Boundary terms in a cluster bound for the extended Hubbard model on the chain at n = 1

Spin-½ electrons move on an infinite one-dimensional lattice. The bonds are j–(j+1). Each site has two bonds.

  H = Σ_bonds [−t T_ij + V q_i q_j] + Σ_sites (U/2) q_i²,

with T_ij = Σ_σ (c†_iσ c_jσ + h.c.) and q_i = n_i − 1. Here t = 1, V = 1 and U = 6. There is n = 1 electron per site, and e is the ground-state energy per site.

Take 6 consecutive sites, numbered 1 to 6. Which equalities between the means of equivalent operators raise its lower bound on e most, starting from equal weights?

Bounds are rounded outwards (lower ones down, upper ones up). Gaps and percentages come from the printed numbers.

Averaging a ground state over the lattice's symmetries keeps its energy and gives equivalent terms equal means. So if a cluster operator h has the same total coefficient, for each type of term, as one cell of H, then e = ⟨h⟩, which is at least the lowest level λ of h over all sectors of particle number and Sᶻ. Particle–hole symmetry makes a chemical potential unnecessary. A cluster's means refer to the lowest state of h, or to a mixture if there are several. The cluster has the bonds 12 23 34 45 56. Equal weights give
  h = −0.2(T_12 + T_23 + T_34 + T_45 + T_56) + 0.5(q_1² + q_2² + q_3² + q_4² + q_5² + q_6²) + 0.2(q_1 q_2 + q_2 q_3 + q_3 q_4 + q_4 q_5 + q_5 q_6),
and e ≥ −0.6112. The largest sector has 400 states. Some of the means that should agree are (uncertified)
  q_1² 0.140, q_2² 0.192, q_3² 0.188;
  T_12 1.289, T_23 0.692, T_34 1.200;
  q_1 q_2 −0.129, q_2 q_3 −0.060, q_3 q_4 −0.117.

Upper bounds come from trial states. Uncorrelated sites, filled at random so as to minimize just the on-site terms, have energy 0. A Hartree–Fock state in a doubled cell (local spins up to 0.43, hardly any net spin) gives e ≤ −0.3814. Matrix-product states of bond dimension 16, 40 and 100 give e ≤ −0.4795, −0.4805 and −0.4806. A gap is the distance from a lower bound to −0.4806, relative to the energy 0.4806 gained over the uncorrelated sites.

If operators F and G are equivalent in the lattice, a multiple of F − G may be added to h, and the best one forces ⟨F⟩ = ⟨G⟩. Below, operators are averaged over the permutations generated by (1 6)(2 5)(3 4). We write S_i for the spin at i, Y_ij = Σ_σ (c†_iσ c_jσ + h.c.)(n_i,−σ − n_j,−σ)² and S_ij = ½ c†_i σ c_j + h.c. (σ being the Pauli matrices). For the five types of operator whose means disagree most, among simple ones on up to three orbitals, imposing just the most violated relation gives
  Y_12 − Y_23, with mean 0.665: e ≥ −0.5910;
  T_12 − T_23, with mean 0.597: e ≥ −0.5931;
  S_2·S_3 − S_1·S_2, with mean 0.363: e ≥ −0.5873;
  T_25 − T_14, with mean 0.214: e ≥ −0.6068;
  S_1·S_24 − S_2·S_35, with mean 0.177: e ≥ −0.5986.
Each step below makes such trials and keeps the best, reoptimizing all coefficients.
step | F | G | ⟨F⟩, ⟨G⟩ before | both after | lower bound | its rise as a share of the starting gap
1 | S_2·S_3 | S_1·S_2 | −0.182, −0.545 | −0.378 | −0.5873 | 18%
2 | q_3² T_12 | q_1² T_23 | 0.173, 0.070 | 0.107 | −0.5592 | 22%
3 | Y_12 | Y_34 | 1.016, 0.547 | 0.789 | −0.5404 | 14%
4 | q_3² | q_1² | 0.172, 0.102 | 0.157 | −0.5204 | 15%
5 | T_12 | T_23 | 0.997, 0.806 | 0.922 | −0.5083 | 9.3%
6 | T_23 | T_34 | 0.922, 0.905 | 0.916 | −0.5077 | 0.5%
7 | S_1·S_4 | S_2·S_5 | −0.165, −0.180 | −0.170 | −0.5076 | 0.1%
8 | S_3·S_46 | S_1·S_24 | 0.136, 0.131 | 0.134 | −0.5076 | 0%
9 | S_3·S_26 | S_2·S_15 | 0.134, 0.127 | 0.131 | −0.5076 | 0%

At step 2 the largest mismatch, 0.204 between Y_12 and Y_34, would have gained 0.0049, against 0.0281 for the one kept. Steps 1, 2, 3, 7, 8 and 9 bring in operators that h did not contain. Rounded to three decimals, the final certificate adds to h
  −0.012(S_2·S_3 − S_1·S_2) + 0.002(q_3² T_12 − q_1² T_23) + 0.08(Y_12 − Y_34) + 0.955(q_3² − q_1²) + 0.195(T_12 − T_23) + 0.076(T_23 − T_34) + 0.013(S_1·S_4 − S_2·S_5) + 0.01(S_3·S_46 − S_1·S_24) + 0.005(S_3·S_26 − S_2·S_15).
With 0, 1, 2, … electrons the lowest levels are about 4.00, 2.26, 0.93, 0.16, −0.46, −0.483, −0.508, −0.483, −0.46, 0.16, 0.93, 2.26, 4.00. The proved minimum gives e ≥ −0.5076.

Optimizing the weights of H's terms imposes 6 relations and gives −0.5078. Whole families, with P_ij = c†_i↑ c†_i↓ c_j↓ c_j↑ + h.c., X_ij = Σ_σ (c†_iσ c_jσ + h.c.)(n_i,−σ − ½) and R_kij = c†_k↑ c†_k↓ (c_i↓ c_j↑ + c_j↓ c_i↑) + h.c., add to that:
family | more relations | lower bound | share of that gap closed
+ q_k² S_i·S_j | 14 | −0.5075 | 1.1%
+ Y_ij | 3 | −0.5075 | 1.1%
+ R_kij | 5 | −0.5076 | 0.7%
+ S_k·S_ij | 5 | −0.5076 | 0.7%
+ S_i·S_j | 4 | −0.5076 | 0.7%
+ P_ij | 4 | −0.5076 | 0.7%
+ q_k² T_ij | 9 | −0.5076 | 0.7%
+ q_i² q_j² | 4 | −0.5076 | 0.7%
+ q_k T_ij | 5 | −0.5077 | 0.4%
+ X_ij | 4 | −0.5077 | 0.4%
+ the families on up to two orbitals together | 22 | −0.5075 | 1.1%
+ the families on up to three orbitals together | 60 | −0.5075 | 1.1%
The first eight families' largest mismatches at the optimized weights are q_1² S_3·S_4 −0.057 against q_3² S_5·S_6 −0.060; Y_12 0.820 against Y_34 0.811; R_246 0.002 against R_135 −0.001; S_3·S_26 0.131 against S_2·S_15 0.119; S_3·S_4 −0.366 against S_1·S_2 −0.371; P_12 0.074 against P_34 0.072; q_1² T_23 0.150 against q_3² T_12 0.146; q_1² q_2² 0.083 against q_3² q_4² 0.081.
The families T_ij and q_i q_j, with three relations in all, gain next to nothing alone and have no row. The last row took 0.8 s from a warm start, and the nine chosen relations reach 99.9% of its gain over their starting point.

The gap 0.0269 of the best bound splits among the terms of H by the difference of their uncertified means:
term | coefficient per site | mean in the bound | in the best trial state | part of the gap
q_i² | 3 | 0.1613 | 0.1456 | −0.047
T_ij | −1 | 0.9156 | 0.8488 | 0.067
q_i q_j | 1 | −0.0758 | −0.0686 | 0.007

Result: −0.5075 ≤ e ≤ −0.4806, a gap of 5.6%. The lower bound comes from adding the family q_k² S_i·S_j, by a separate certificate that is not shown. The best mean-field energy found, −0.3814, is too high by 0.0992 to 0.1261.